Extinction rate of an epidemic with temporary immunity

Each site of an infinite chain is empty (0) or holds a particle (infected, I, or recovered and immune, R). Strings of adjacent sites change as follows:
I → R at rate 1
R → 0 at rate 2
I0 → II and 0I → II at rate 0.5 each
Bound the gap α above the empty state: the supremum of the rates at which the mean particle number decays exponentially from every finite start.

Bounds are rounded outwards (lower ones down, upper ones up). The percentage width comes from the printed bounds.

Let [w] count the occurrences of a pattern w, with * for any site, and let a prime denote the expected rate of change. Empty sites can be eliminated, as in [I0] = [I] − [II] − [IR]. Then
[I]′ = −[II] − 0.5[IR] − 0.5[RI]
[R]′ = [I] − 2[R]
[II]′ = [I] − 3[II] − 0.5[IR] − 0.5[RI] + [I*I] − [III] − [IRI]
[IR]′ = [II] − 3[IR] + 0.5[I*R] − 0.5[IIR] − 0.5[IRR]
[RI]′ = [II] − 3[RI] + 0.5[R*I] − 0.5[RII] − 0.5[RRI]

Lower bounds. These equations need not close. It is enough to find a combination F, at least a multiple of the particle number, with F′ ≤ −γF in every finite configuration; then α ≥ γ.
- F = 100[I] + [R] has F′ = [I] − 2[R] − 100[II] − 50[IR] − 50[RI]. On the configurations I, R, II, IR, RI, RR, −F′/F is −0.01, 2.00, 0.49, 0.50, 0.50, 2.00. In general −F′ + 0.01F = 2.01[R] + 100[II] + 50[IR] + 50[RI] ≥ 0, which does not show decay.
- F = 100[I] + [R] − 48[II] − 10[IR] − 11[RI] = 52[I] + [R] + 11[0I] + 37[I0] + 27[IR] has F′ = −47[I] − 2[R] + 23[II] + 4[IR] + 7[RI] − 48[I*I] − 5[I*R] + 48[III] + 5[IIR] + 48[IRI] + 5[IRR] − 5.5[R*I] + 5.5[RII] + 5.5[RRI]. On the configurations I, R, II, IR, RI, RR, −F′/F is 0.47, 2.00, 0.47, 0.49, 0.47, 2.00. In general −F′ − 0.46F = 0.6[R] + [0I] + 0.08[II] + 0.6[IR] + 0.94[R0] + 0.94[RR] + 48[I0I] + 5[I0R] + 5.5[R0I] ≥ 0, so α ≥ 0.46.

Upper bounds. Ending the process once its particles span more than 2 sites only speeds the decay. The shapes I, R, II, IR, RI, RR then have the generator G = [[−2,1,1,0,0,0], [0,−2,0,0,0,0], [0,0,−3,1,1,0], [2,0,0,−3.5,0,1], [2,0,0,0,−3.5,1], [0,4,0,0,0,−4]]. The vector f = (18, 0, 16, 15, 15, 0) has −Gf = (20, 0, 18, 16.5, 16.5, 0) ≤ 1.13f, so α ≤ 1.13. Widths 1, 2, 3, 5, 7 with f optimized give 2.00, 1.12, 0.767, 0.560, 0.513 (the last in 2 s).

An F with F′ ≥ −γF likewise gives α ≤ γ. Linear programs over the patterns up to each length, verified in integers, give:
length | α ≥ | α ≤ | seconds
1 | fails (≈ −0.0010) | 1.00 | 0.2
2 | 0.477 | 0.686 | 0.2
3 | 0.492 | 0.579 | 0.3
4 | 0.495 | 0.535 | 0.6
5 | 0.495 | 0.516 | 5

So 0.495 ≤ α ≤ 0.513, a width of 3.5% of the upper bound. Of the lengths tried, 2 is the first to prove exponential extinction.